The equation of state of the extended Hubbard model on the zigzag ladder

Spin-½ electrons move on an infinite one-dimensional lattice. The bonds are of two types:
  α (first neighbours): j–(j+1), with t = 1, V = 1
  β (second neighbours): j–(j+2), with t = 0.5, V = 0.5
Each site has four bonds.

  H = Σ_bonds [−t T_ij + V n_i n_j] + Σ_sites U d_i,

with T_ij = Σ_σ (c†_iσ c_jσ + h.c.), n_i = n_i↑ + n_i↓ and d_i = n_i↑ n_i↓. Here U = 4. Let e(n) be the ground-state energy per site at n electrons per site. What do bounds on it prove about the chemical potential, the charge gap at n = 1 and phase separation?

Bounds are rounded outwards (lower ones down, upper ones up), the lines' intercepts down and trial values Φ up; a tiny safety margin can shift even round values. Percentages come from the printed numbers.

Lower bounds come from Anderson's argument. In a symmetry-averaged state equivalent terms have equal means, so one cell of H − μ Σ n_i has the same mean as any cluster operator h with the same total coefficient for each type of term. That mean is at least the lowest level of h over all particle numbers. The coefficients are optimized on the sites 0 1 2 3, and then on 0 1 2 3 4 5 6 7, there with T_ij and S_i·S_j allowed on further pairs (S_i the spin at i), in 10 s a point. Upper bounds are from matrix-product states of bond dimension up to 56. The gap between the two is given relative to the energy that the upper bound gains over uncorrelated sites, filled at random so as to minimize just the on-site terms.

At n = 1, with sites numbered from 1 as listed, the coefficients on four sites, at μ = 6.06, round to
  h = −0.5(T_12 + T_34)/2 − 0.5 T_23 − 0.5(T_13 + T_24)/2 + 0.37(d_1 + d_4)/2 + 3.63(d_2 + d_3)/2 + 0.53(n_1 n_2 + n_3 n_4)/2 + 0.47 n_2 n_3 + 0.5(n_1 n_3 + n_2 n_4)/2 − 1.32(n_1 + n_4)/2 − 4.74(n_2 + n_3)/2.
With 0, 1, 2, … electrons the lowest levels are about 0.00, −2.98, −5.08, −5.381, −5.383, −5.28, −5.05, −4.04, −2.12. The proved minimum gives e ≥ −5.3830 + 6.06 = 0.677. A separate certificate, not shown, has less rounded coefficients, and its own minimum over all particle numbers gives 0.680.

The table's other lower bounds, including all those on 8 sites, come from separate certificates that are not shown. Unless stated otherwise, what follows uses the better lower bound in each row. Each certificate holds at every density, as a line of slope μ below e(n).
n | lower bound, 4 sites | lower bound, 8 sites | upper bound | uncorrelated sites | gap | the better bound's line
1/3 | −0.874 | −0.786 | −0.747 | 0.167 | 4.3% | −0.426 − 1.081n
1/2 | −1.107 | −0.850 | −0.782 | 0.375 | 5.9% | −0.994 + 0.288n
2/3 | −0.750 | −0.585 | −0.529 | 0.667 | 4.7% | −2.178 + 2.389n
3/4 | −0.495 | −0.355 | −0.290 | 0.844 | 5.7% | −2.761 + 3.207n
1 | 0.680 | 0.794 | 0.819 | 1.500 | 3.7% | −5.064 + 5.858n
4/3 | 3.039 | 3.143 | 3.177 | 4.000 | 4.1% | −7.617 + 8.07n
3/2 | 4.534 | 4.611 | 4.633 | 5.375 | 3.0% | −9.747 + 9.572n
5/3 | 6.249 | 6.293 | 6.307 | 6.833 | 2.7% | −10.957 + 10.35n
7/4 | 7.124 | 7.175 | 7.192 | 7.594 | 4.2% | −11.865 + 10.88n
Exactly, e(0) = 0 and e(2) = 10.

Since e is convex, its slopes on either side of n lie between those of any chords to a lower and a higher density. The best chords give:
  n = 1/3: μ ≥ (−0.786 − 0)/(1/3) ≥ −2.36 and μ ≤ (−0.782 + 0.786)/(1/6) ≤ 0.03
  n = 1/2: μ ≥ (−0.850 + 0.747)/(1/6) ≥ −0.62 and μ ≤ (−0.529 + 0.850)/(1/6) ≤ 1.93
  n = 2/3: μ ≥ (−0.585 + 0.782)/(1/6) ≥ 1.18 and μ ≤ (−0.290 + 0.585)/(1/12) ≤ 3.54
  n = 3/4: μ ≥ (−0.355 + 0.529)/(1/12) ≥ 2.08 and μ ≤ (0.819 + 0.355)/0.25 ≤ 4.70
  n = 1: μ ≥ (0.794 + 0.290)/0.25 ≥ 4.33 and μ ≤ (3.177 − 0.794)/(1/3) ≤ 7.15
  n = 4/3: μ ≥ (3.143 − 0.819)/(1/3) ≥ 6.97 and μ ≤ (4.633 − 3.143)/(1/6) ≤ 8.94
  n = 3/2: μ ≥ (4.611 − 3.177)/(1/6) ≥ 8.60 and μ ≤ (6.307 − 4.611)/(1/6) ≤ 10.18
  n = 5/3: μ ≥ (6.293 − 4.633)/(1/6) ≥ 9.96 and μ ≤ (7.192 − 6.293)/(1/12) ≤ 10.79
  n = 7/4: μ ≥ (7.175 − 6.307)/(1/12) ≥ 10.41 and μ ≤ (10 − 7.175)/0.25 ≤ 11.30
The charge gap at n = 1, the jump of the slope, is at most 7.15 − 4.33 = 2.82. Chords cannot show that it is positive.

If two densities coexist, e is linear between them. That rules out these pairs, and any that enclose them:
  0 and 1/2: mixed with weights 1/3 and 2/3, they have energy at least −0.567, but e(1/3) ≤ −0.747;
  1/3 and 2/3: mixed with weights 1/2 and 1/2, they have energy at least −0.686, but e(1/2) ≤ −0.782;
  1/2 and 3/4: mixed with weights 1/3 and 2/3, they have energy at least −0.520, but e(2/3) ≤ −0.529;
  2/3 and 1: mixed with weights 3/4 and 1/4, they have energy at least −0.241, but e(3/4) ≤ −0.290;
  3/4 and 4/3: mixed with weights 4/7 and 3/7, they have energy at least 1.144, but e(1) ≤ 0.819;
  1 and 3/2: mixed with weights 1/3 and 2/3, they have energy at least 3.338, but e(4/3) ≤ 3.177;
  4/3 and 5/3: mixed with weights 1/2 and 1/2, they have energy at least 4.718, but e(3/2) ≤ 4.633;
  3/2 and 7/4: mixed with weights 1/3 and 2/3, they have energy at least 6.320, but e(5/3) ≤ 6.307;
  5/3 and 2: mixed with weights 3/4 and 1/4, they have energy at least 7.219, but e(7/4) ≤ 7.192.

At a given μ the density minimizes e − μn. A line a + sn and a trial value Φ of e − μn then require a + (s − μ)n ≤ Φ.
  At μ = 1.5 the state with n = 1/2 reaches −1.532, so n ≥ (−1.532 + 0.994)/(0.288 − 1.5) ≥ 0.44 and n ≤ (−1.532 + 2.761)/(3.207 − 1.5) ≤ 0.72.
  At μ = 3.5 the state with n = 3/4 reaches −2.915, so n ≥ (−2.915 + 2.178)/(2.389 − 3.5) ≥ 0.66 and n ≤ (−2.915 + 5.064)/(5.858 − 3.5) ≤ 0.92.
  At μ = 6 the state with n = 1 reaches −5.181, so n ≥ (−5.181 + 2.761)/(3.207 − 6) ≥ 0.86 and n ≤ (−5.181 + 7.617)/(8.07 − 6) ≤ 1.18.
  At μ = 8.5 the state with n = 4/3 reaches −8.156, so n ≥ (−8.156 + 7.617)/(8.07 − 8.5) ≥ 1.25 and n ≤ (−8.156 + 9.747)/(9.572 − 8.5) ≤ 1.49.